Bottom of the lowest band, from local energies, in a tetragonal lattice with space group P4/nnc

A particle in the infinite continuum has H = −∇² + V, where

V = −C₁ + 1.5 C₂
C₁ = sin x sin z + sin y sin z
C₂ = sin 2x cos y sin 2z − cos x sin 2y sin 2z

The coordinates are the phases bᵢ·r of the cell's reciprocal basis, so ∇² = ∂x² + ∂y² + 0.75∂z², with energies in units of ħ²b₁²/2m. Reciprocal vectors G = (h, j, l) have integer entries, and |G|² = h² + j² + 0.75l². Bound the least energy E₀, which is measured from V's mean.

Bounds are rounded outwards (lower ones down, upper ones up). Percentages come from the printed numbers.

Term by term V ≥ −(1×2 + 1.5×2) = −5, and subdividing the cell proves V ≥ v = −2.39. To improve on E₀ ≥ −2.39, write H = (∇ + ∇S)†·(∇ + ∇S) + ε, with S real and periodic. Here ε = V + ∇²S − |∇S|² is the local energy of exp(−S). The first term is nonnegative and annihilates exp(−S), so min ε ≤ E₀ ≤ max ε (Barta).

Build S from C₁ and C₂. Each symmetrized wave C below has −∇²C = tC, so its coefficient in ∇Cᵢ·∇Cⱼ is that in CᵢCⱼ times (tᵢ + tⱼ − t)/2.

wave | t | size at most
C₁ | 1.75 | 2
C₂ | 8 | 2
C₃ = sin x sin y | 2 | 1
C₄ = cos 2z | 3 | 1
C₅ = cos 2x + cos 2y | 4 | 2
C₆ = sin x sin y cos 2z | 5 | 1
C₇ = cos 2x cos 2z + cos 2y cos 2z | 7 | 2
C₈ = sin 3x sin y + sin x sin 3y | 10 | 2
C₉ = cos 3x cos y cos z − cos x cos 3y cos z | 10.75 | 2
C₁₀ = cos 4z | 12 | 1
C₁₁ = sin x sin y cos 4z | 14 | 1
C₁₂ = cos 4x + cos 4y | 16 | 2
C₁₃ = cos 2x cos 4z + cos 2y cos 4z | 16 | 2
C₁₄ = cos 3x cos y cos 3z − cos x cos 3y cos 3z | 16.75 | 2
C₁₅ = sin 3x sin 3y | 18 | 1
C₁₆ = cos 4x cos 2y + cos 2x cos 4y | 20 | 2
C₁₇ = sin 3x sin y cos 4z + sin x sin 3y cos 4z | 22 | 2
C₁₈ = cos 4x cos 4z + cos 4y cos 4z | 28 | 2
C₁₉ = sin 3x sin 3y cos 4z | 30 | 1
C₂₀ = cos 4x cos 2y cos 4z + cos 2x cos 4y cos 4z | 32 | 2

C₁² = 1/2 + C₃ − (1/2) C₄ − (1/4) C₅ − C₆ + (1/4) C₇, so |∇C₁|² = 7/8 + (3/4) C₃ − (1/8) C₄ + (1/16) C₅ + (3/4) C₆ − (7/16) C₇
C₁C₂ = −(1/4) C₉ + (1/4) C₁₄, so ∇C₁·∇C₂ = (1/8) C₉ − (7/8) C₁₄
C₂² = 1/4 − (1/4) C₃ + (1/8) C₅ − (1/4) C₈ − (1/4) C₁₀ + (1/4) C₁₁ − (1/8) C₁₂ − (1/8) C₁₃ − (1/4) C₁₅ − (1/8) C₁₆ + (1/4) C₁₇ + (1/8) C₁₈ + (1/4) C₁₉ + (1/8) C₂₀, so |∇C₂|² = 2 − (7/4) C₃ + (3/4) C₅ − (3/4) C₈ − (1/2) C₁₀ + (1/4) C₁₁ + (1/4) C₁₅ + (1/4) C₁₆ − (3/4) C₁₇ − (3/4) C₁₈ − (7/4) C₁₉ − C₂₀

For S = s₁C₁ + s₂C₂, ε has mean −0.875 s₁² − 2 s₂², and its terms include C₁ times −1 − 1.75 s₁ and C₂ times 1.5 − 8 s₂.

The coefficients −4/7 and 0.1875 would make ∇²S cancel V. Tuned for a term-by-term estimate, S = −0.39 C₁ + 0.19 C₂ gives
ε = −0.2052875 − 0.3175 C₁ − 0.02 C₂ − 0.0509 C₃ + 0.0190125 C₄ − 0.03658125 C₅ − 0.114075 C₆ + 0.06654375 C₇ + 0.027075 C₈ + 0.018525 C₉ + 0.01805 C₁₀ − 0.009025 C₁₁ − 0.129675 C₁₄ − 0.009025 C₁₅ − 0.009025 C₁₆ + 0.027075 C₁₇ + 0.027075 C₁₈ + 0.063175 C₁₉ + 0.0361 C₂₀.
The waves add up to at most 1.7137 in size, so E₀ ≥ −1.919.

Tuned for the true minimum, S = −0.42 C₁ + 0.17 C₂ gives
ε = −0.21215 − 0.265 C₁ + 0.14 C₂ − 0.081725 C₃ + 0.02205 C₄ − 0.0327 C₅ − 0.1323 C₆ + 0.077175 C₇ + 0.021675 C₈ + 0.01785 C₉ + 0.01445 C₁₀ − 0.007225 C₁₁ − 0.12495 C₁₄ − 0.007225 C₁₅ − 0.007225 C₁₆ + 0.021675 C₁₇ + 0.021675 C₁₈ + 0.050575 C₁₉ + 0.0289 C₂₀.
Subdivision proves −0.662 ≤ ε ≤ 0.54 everywhere.

Since min ε is concave in S, it can be maximized numerically, and then proved by subdivision. The listed waves join S in order of their terms' sizes in the last ε above. The shortfall is measured from the upper end of −0.3516 ≤ E₀ ≤ −0.3515, which Ritz's method and a Schur complement give in 478 fully symmetric functions (the ground state is positive, so it has that symmetry).

waves in S | rounded coefficients of C₁, C₂ | E₀ ≥ | relative shortfall | time
C₁ and C₂ | −0.42, 0.17 | −0.662 | 88% | 0.3 s
+ C₇, C₁₄ | −0.49, 0.17 | −0.512 | 46% | 3.0 s
+ C₃, C₅, C₆ | −0.51, 0.17 | −0.485 | 38% | 2.3 s
+ C₈, C₁₇, C₁₈, C₁₉, C₂₀ | −0.52, 0.18 | −0.424 | 21% | 0.7 s
+ C₄, C₉, C₁₀, C₁₁, C₁₂, C₁₃, C₁₅, C₁₆ | −0.53, 0.18 | −0.408 | 16% | 0.9 s
+ 20 more from the previous row's ε | −0.56, 0.18 | −0.365 | 3.8% | 2.0 s

Add one wave to C₁ and C₂ and optimize again, for six of the 18 others. C₃ with a rounded coefficient of −0.038 gives E₀ ≥ −0.588 (removing 24% of the shortfall), C₅ with 0.0067 gives −0.609 (17%), C₆ with −0.019 gives −0.585 (25%), C₇ with 0.013 gives −0.549 (36%) and C₂₀ with −0.00062 gives −0.647 (4.8%). C₁₄ removes little or nothing.

Second-order perturbation theory gives −1²×(1/2)/1.75 − 1.5²×(1/4)/8 ≈ −0.3560, which is provably too low, by about 1.3% of |E₀|.